Excited levels of an attractive power law, bounded by tangent power laws

In the continuum in three dimensions, H = −∇² + V(r) (ħ = 1, mass ½), with V(r) = −1/r^(2/3). A level (n,ℓ) has n radial nodes and angular momentum ℓ. Bound (0,5), (1,4), (2,2), (2,3), (4,0), (1,5), (0,8), (6,0) and (0,20), with errors relative to each level's binding energy.

Bounds are rounded outwards (lower ones down, upper ones up). Errors and gaps come from the printed numbers.

Here V′ = 2/(3r^(5/3)) is positive, and V″ = −10/(9r^(8/3)). If V is a convex function of h(r), each tangent c + a h lies below V and bounds every level from below, by min–max. Concavity gives upper bounds. Any contact radius t is valid. The tables round the best t, and give the tangent's a and c, the level in the potential a h, and the bound that results. Errors are measured from the middle of the node count's intervals, in the last table.

For h = −1/r, rV″ + 2V′ = 2/(9r^(5/3)) is positive, so V is convex in h. Then a = 2t^(1/3)/3 and c = −1/(3t^(2/3)). The Coulomb levels give E ≥ c − 0.25a²/N², with N = n + ℓ + 1. This is best where t³V′ = 2t^(4/3)/3 equals 2N².
level | N | t | a | c | level of a h | lower | error
(0,5) | 6 | 34 | 2.15974 | −0.031761 | −0.032392 | −0.06416 | 1.3%
(1,4) | 6 | 34 | 2.1597 | −0.03176 | −0.03239 | −0.0642 | 4.2%
(2,2) | 5 | 25 | 1.9493 | −0.03899 | −0.03800 | −0.0770 | 8.8%
(2,3) | 6 | 34 | 2.1597 | −0.03176 | −0.03239 | −0.0642 | 7.2%
(4,0) | 5 | 25 | 1.9493 | −0.03899 | −0.03800 | −0.0770 | 18%
(1,5) | 7 | 42 | 2.3174 | −0.02759 | −0.02740 | −0.0550 | 3.5%
(0,8) | 9 | 62 | 2.6386 | −0.021279 | −0.021488 | −0.04277 | 0.87%
(6,0) | 7 | 42 | 2.3174 | −0.02759 | −0.02740 | −0.0550 | 19%
(0,20) | 21 | 220 | 4.02454 | −0.0091467 | −0.0091819 | −0.018329 | 0.37%

For h = r², rV″ − V′ = −16/(9r^(5/3)) is negative, so V is concave in h. Then a = 1/(3t^(8/3)) and c = −4/(3t^(2/3)). The oscillator gives E ≤ c + M√a, with M = 4n + 2ℓ + 3. This is best where t³V′ = 2t^(4/3)/3 equals 0.5M².
level | M | t | a | c | level of a h | upper | error
(0,5) | 13 | 38 | 0.00002042 | −0.11796 | 0.05875 | −0.0592 | 6.5%
(1,4) | 15 | 47 | 0.000011586 | −0.10238 | 0.05106 | −0.0513 | 17%
(2,2) | 15 | 47 | 0.000011586 | −0.10238 | 0.05106 | −0.0513 | 27%
(2,3) | 17 | 56 | 7.262×10⁻⁶ | −0.09109 | 0.04581 | −0.0452 | 24%
(4,0) | 19 | 67 | 4.501×10⁻⁶ | −0.08083 | 0.04031 | −0.0405 | 38%
(1,5) | 17 | 56 | 7.262×10⁻⁶ | −0.09109 | 0.04581 | −0.0452 | 15%
(0,8) | 19 | 67 | 4.501×10⁻⁶ | −0.08083 | 0.04031 | −0.0405 | 4.5%
(6,0) | 27 | 113 | 1.1169×10⁻⁶ | −0.05705 | 0.02853 | −0.0285 | 38%
(0,20) | 43 | 230 | 1.6786×10⁻⁷ | −0.035518 | 0.017617 | −0.01790 | 2.0%

For h = −1/√r, rV″ + 3V′/2 = −1/(9r^(5/3)) is negative, so V is concave in h. Then a = 4/(3t^(1/6)) and c = 1/(3t^(2/3)). By scaling, E ≤ c + ε a^(4/3), where ε is a node-count bound for −∇² − 1/√r.
level | ε | t | a | c | level of a h | upper | error
(0,5) | −0.1413 | 34 | 0.740785 | 0.0317609 | −0.0947106 | −0.06294 | 0.60%
(1,4) | −0.13768 | 37 | 0.73042 | 0.03002 | −0.09057 | −0.0605 | 1.8%
(2,2) | −0.14919 | 30 | 0.756401 | 0.034525 | −0.102820 | −0.0682 | 3.6%
(2,3) | −0.13398 | 39 | 0.72404 | 0.02898 | −0.08711 | −0.0581 | 2.9%
(4,0) | −0.13863 | 36 | 0.7338 | 0.03057 | −0.09175 | −0.0611 | 6.3%
(1,5) | −0.12493 | 45 | 0.70697 | 0.026347 | −0.078681 | −0.05233 | 1.5%
(0,8) | −0.10829 | 63 | 0.66842 | 0.021053 | −0.063288 | −0.04223 | 0.40%
(6,0) | −0.11012 | 60 | 0.6739 | 0.02175 | −0.06506 | −0.0433 | 6.4%
(0,20) | −0.06185 | 220 | 0.542669 | 0.0091467 | −0.0273770 | −0.018230 | 0.17%

A validated node count gives the true levels. They are shown with the gap between the best bounds above and the uncertified mean radius:
level | E between | envelope gap | ⟨r⟩
(0,5) | −0.063323 and −0.063322 | 1.9% | 36.2
(1,4) | −0.06163 and −0.06162 | 6.0% | 41.2
(2,2) | −0.07076 and −0.07075 | 12% | 36.7
(2,3) | −0.05987 and −0.05986 | 10% | 45.9
(4,0) | −0.06522 and −0.06521 | 24% | 44.2
(1,5) | −0.053133 and −0.053132 | 5.0% | 50.6
(0,8) | −0.042400 and −0.042399 | 1.3% | 64.8
(6,0) | −0.04628 and −0.04627 | 25% | 73.9
(0,20) | −0.0182611 and −0.0182610 | 0.54% | 224

Of the eight steps between these levels in order of energy, the envelopes prove (2,3) < (1,5), (6,0) < (0,8) and (0,8) < (0,20). Convexity in −1/r itself (Baumgartner–Grosse–Martin) puts (1,4) above (0,5) and (2,3) above (1,4), in fact by 0.0017 and 0.0018. Concavity in r² puts (2,2) below (1,4) and (2,3) below (1,5), in fact by 0.0091 and 0.0067.